Weighted cluster bounds for the ionic t–V model on the square lattice with flux π at n = 1/2

Spinless fermions move on an infinite two-dimensional lattice with sites A, B, C and D in each cell. Each cell's bonds, with the far end's cell offset in brackets, are A–B, A–C, C–D, B–A(1,0), D–C(1,0), C–A(0,1), with t = 1; B–D, D–B(0,1), with t = −1. Each site has four bonds.

  H = Σ_bonds [−t T_ij + V q_i q_j] + Σ_sites ε q_i,

with T_ij = c†_i c_j + h.c. and q_i = n_i − ½. Here V = −0.5; ε = 1 on A and D; ε = −1 on B and C. There are n = 1/2 fermions per site, or 2 per cell, and e is the ground-state energy per site. How well do clusters of 2 to 14 sites bound e from below?

Bounds are rounded outwards (lower ones down, upper ones up), and levels are rounded down unless marked “about”. Unless stated otherwise, gaps and percentages come from the printed numbers.

Single bonds. Sharing each site's terms equally among its bonds writes H as a sum of two-site operators h.
  8 per cell (1 = A, 2 = B): h = −T_12 − 0.5 q_1 q_2 + 0.25 q_1 − 0.25 q_2. With N = 0 to 2 fermions the lowest levels are −0.125, 0.125 − 0.25√17 ≥ −0.9058 and −0.125.
A bond holds N = 1 on average, and that level lies on the levels' lower convex hull, so e ≥ 2 × [−0.9058] = −1.8116.

Upper bounds come from trial states. Uncorrelated sites, filled at random so as to minimize just the on-site terms, have energy −0.25. A Hartree–Fock state with about equal densities on equivalent sites gives e ≤ −0.9984. Separate strips holding 11/12 of the bonds, in matrix-product states of bond dimension 50, give e ≤ −0.9577. A gap is the distance from a lower bound to −0.9984, relative to the energy −0.25 + 0.9984 = 0.7484 gained over the uncorrelated sites.

Anderson's clusters. Averaging a ground state over the lattice's symmetries keeps its energy and gives equivalent terms equal means. The equivalent sites are A ~ D and B ~ C. Symmetries may change signs of c, so within a type a hopping on a bond of opposite t counts with a minus sign. So if a cluster operator h has the same total coefficient, for each type of term, as one cell of H − μ Σ q_i, then 4e = ⟨h⟩, which is at least the lowest level λ of h over all sectors of particle number. Each bound has its own best μ, and a cluster's means refer to a mixture of the lowest states of h with the right density. The table gives the lower bound on e when each total is shared equally, and when the shares are optimized. Sites are named by position, so B10 is site B of cell (1,0).
row | sites | shape | bonds | largest sector | equal weights | optimized | gap | seconds
(a) | A00 B00 C00 | path | 2 | 3 | −1.3674 | −1.3674 | 49% | <0.1
(b) | A00 B00 C00 D00 | 4-ring | 4 | 6 | −1.3674 | −1.3674 | 49% | <0.1
(c) | A00 B00 D00 A10 | star | 3 | 6 | −1.1626 | −1.1626 | 22% | <0.1
(d) | A00 B00 C00 D00 A01 | 4-ring, one dangling site | 5 | 10 | −1.2425 | −1.1592 | 21% | <0.1
(e) | B00 C00 D00 B01 C10 | star | 4 | 10 | −1.0386 | −1.0386 | 5.4% | <0.1
(f) | A00 B00 C00 D00 A01 B01 | two 4-rings | 7 | 20 | −1.2590 | −1.1578 | 21% | <0.1
(g) | A00 B00 C00 D00 B01 C10 | 4-ring, two dangling sites | 6 | 20 | −1.1502 | −1.0351 | 4.9% | <0.1
(h) | A00 B00 C00 D00 A01 B01 C10 | two 4-rings, one dangling site | 8 | 35 | −1.1853 | −1.0337 | 4.7% | 0.1
(i) | A00 B00 C00 D00 A01 B01 A10 C10 | three 4-rings | 10 | 70 | −1.2064 | −1.0332 | 4.6% | 0.3
(j) | B00 C00 D00 A01 B01 D01 C10 A11 | two 4-rings, two dangling sites | 9 | 70 | −1.2052 | −1.0317 | 4.4% | 0.2
(k) | A00 B00 C00 D00 A01 B01 A10 C10 A11 | four 4-rings | 12 | 126 | −1.1457 | −1.0330 | 4.6% | 0.2
(l) | A00 B00 C00 D00 A01 B01 D01 C10 A11 | three 4-rings, one dangling site | 11 | 126 | −1.1603 | −1.0312 | 4.4% | 0.4
(m) | A00 B00 C00 D00 A01 B01 D01 A10 C10 A11 | four 4-rings, one dangling site | 13 | 252 | −1.1122 | −1.0311 | 4.4% | 0.6
(n) | B00 C00 D00 A01 B01 D01 A10 C10 D10 A11 | three 4-rings, two dangling sites | 12 | 252 | −1.1228 | −1.0305 | 4.3% | 0.9
(o) | A00 B00 C00 D00 A01 B01 C01 D01 A10 C10 A11 C11 | six 4-rings | 17 | 924 | −1.1480 | −1.0309 | 4.3% | 4
(p) | B00 C00 D00 A01 B01 C01 D01 B02 C10 A11 B11 C11 | four 4-rings, three dangling sites | 15 | 924 | −1.0552 | −1.0240 | 3.4% | 1
(q) | A00 B00 C00 D00 A01 B01 D01 A10 C10 D10 A11 B11 C11 D11 | seven 4-rings | 20 | 3432 | −1.0956 | −1.0298 | 4.2% | 25
(r) | B00 C00 D00 A01 B01 C01 D01 B02 A10 C10 D10 A11 B11 C11 | six 4-rings, one dangling site | 19 | 3432 | −1.1051 | −1.0234 | 3.3% | 20
With equal weights (d), (f), (g), (h), (i), (j), (k), (l), (m), (n), (o), (p), (q) and (r) each lose to some smaller cluster. Optimized, (g) with 6 sites beats every equal-weight row. At equal size, optimized (c) beats (b), (e) beats (d), (g) beats (f), (j) beats (i), (l) beats (k), (n) beats (m), (p) beats (o) and (r) beats (q) despite having fewer bonds.

Number the sites as listed, from 1. Row (d) has bonds 12 13 24 34 35. Its optimized weights, at μ = 0.65, round to
  h = −0.06 T_12 − 2.62 T_13 + 0.06 T_24 − 2.62 T_34 − 2.64 T_35 − 0.14 q_1 q_2 − 1.21 q_1 q_3 − 0.14 q_2 q_4 − 1.22 q_3 q_4 − 1.29 q_3 q_5 + 0.25 q_1 + 0.25 q_4 + 0.2 q_5 − 0.05 q_2 − 3.25 q_3.
With 0, 1, 2, … fermions the lowest levels are about 0.30, −4.637, −4.635, −4.638, −4.644, −2.30. The proved minimum gives e ≥ −4.6437/4 ≥ −1.1610. A separate certificate, not shown, has less rounded coefficients, and its own minimum over all particle numbers gives −1.1592.

Row (f) has bonds 12 13 24 34 35 46 56. Its optimized weights, at μ = 0, round to
  h = −2.7(T_13 + T_35)/2 + 2.7(T_24 + T_46)/2 − 2.6 T_34 − 0.02(q_1 q_2 + q_5 q_6)/2 − 1.44(q_1 q_3 + q_3 q_5)/2 − 1.44(q_2 q_4 + q_4 q_6)/2 − 1.1 q_3 q_4 + 0.25(q_1 + q_5)/2 + 1.75 q_4 − 0.25(q_2 + q_6)/2 − 1.75 q_3.
The levels are about −1.00, −3.94, −4.631, −4.634, −4.631, −3.94, −1.00. The proved minimum gives e ≥ −4.6339/4 ≥ −1.1585. A separate certificate with less rounded coefficients gives −1.1578.

Row (g) has bonds 12 13 24 34 45 46. Its optimized weights, at μ = −0.612, round to
  h = −0.053 T_12 − 0.053 T_13 + 2.095 T_24 − 2.095 T_34 + 1.852 T_45 − 1.852 T_46 − 0.096 q_1 q_2 − 0.096 q_1 q_3 − 1.411 q_2 q_4 − 1.411 q_3 q_4 − 0.493 q_4 q_5 − 0.493 q_4 q_6 + 0.037 q_1 + 3.187 q_4 − 0.312 q_2 − 0.312 q_3 − 0.076 q_5 − 0.076 q_6.
The levels are about −2.22, −4.141, −4.141, −4.140, −4.140, −4.140, 0.22. The proved minimum gives e ≥ −4.1411/4 ≥ −1.0353. A separate certificate with less rounded coefficients gives −1.0351.

Row (l) has bonds 12 13 24 34 35 46 48 56 67 69 89. In its certificate, at μ = −0.13, h is the sum over rows of the coefficient times the average of the operators.
operators | equal share | mean at equal shares (uncertified) | optimized coefficient, rounded
T_ij, total −8:
  T_12 | 1/11 | 0.69 | −0.01
  T_13 | 1/11 | 0.54 | −0.01
  −T_24 | 1/11 | 0.51 | −1.19
  T_34 | 1/11 | 0.49 | −1.2
  T_35 | 1/11 | 0.59 | −0.02
  −T_46 | 1/11 | 0.43 | −2.05
  T_48 | 1/11 | 0.48 | −1.19
  T_56 | 1/11 | 0.51 | −0.78
  −T_67 | 1/11 | 0.50 | −0.78
  T_69 | 1/11 | 0.48 | −0.77
  T_89 | 1/11 | 0.71 | 0
q_i q_j, total −4:
  q_1 q_2 | 1/11 | −0.16 | −0.02
  q_1 q_3 | 1/11 | −0.10 | −0.01
  q_2 q_4 | 1/11 | −0.08 | −0.56
  q_3 q_4 | 1/11 | −0.07 | −0.57
  q_3 q_5 | 1/11 | −0.11 | −0.03
  q_4 q_6 | 1/11 | −0.05 | −1.21
  q_4 q_8 | 1/11 | −0.07 | −0.57
  q_5 q_6 | 1/11 | −0.08 | −0.34
  q_6 q_7 | 1/11 | −0.08 | −0.34
  q_6 q_9 | 1/11 | −0.08 | −0.34
  q_8 q_9 | 1/11 | −0.17 | −0.01
q_i on A and D, total 2.26:
  q_1 | 1/5 | −0.19 | 0.01
  q_4 | 1/5 | −0.10 | 2.06
  q_5 | 1/5 | −0.19 | 0.07
  q_7 | 1/5 | −0.19 | 0.06
  q_9 | 1/5 | −0.21 | 0.06
q_i on B and C, total −1.74:
  q_2 | 1/4 | 0.22 | −0.11
  q_3 | 1/4 | 0.15 | −0.12
  q_6 | 1/4 | 0.12 | −1.41
  q_8 | 1/4 | 0.22 | −0.1
The levels are about −1.26, −3.41, −4.124, −4.126, −4.126, −4.126, −4.128, −4.123, −3.56, −0.74. The proved minimum gives e ≥ −4.1282/4 ≥ −1.0321. A separate certificate with less rounded coefficients gives −1.0312. Equal weights let ⟨T_89⟩ exceed ⟨−T_46⟩ by 0.28, and the optimum brings both to about 0.47.

Reweighting (l) gains 0.1291, or 80% of its gap at equal weights. By the unrounded bounds of separate runs, reweighting only q_i q_j gives 35% of that gain, only T_ij gives 30% and only q_i gives 7%. Reweighting all but q_i q_j gives 96%, all but T_ij gives 58% and all but q_i gives 58%.

The gap 0.0328 of (l) splits among the terms of H by the difference of their uncertified means (each T as on the first bond of its type):
term | coefficient per site | mean in the bound | in the best trial state | part of the gap
T_ij | −2 | 0.46774 | 0.44837 | 0.0387
q_i q_j | −1 | −0.07459 | −0.08521 | 0.0106
q_i on A and D | 0.5 | −0.17031 | −0.18696 | −0.0083
q_i on B and C | −0.5 | 0.17031 | 0.18696 | −0.0083
These approximate parts add up to 0.0327.

Result: −1.0234 ≤ e ≤ −0.9984, a gap of 3.3%. The lower bound comes from row (r), by a separate certificate that is not shown.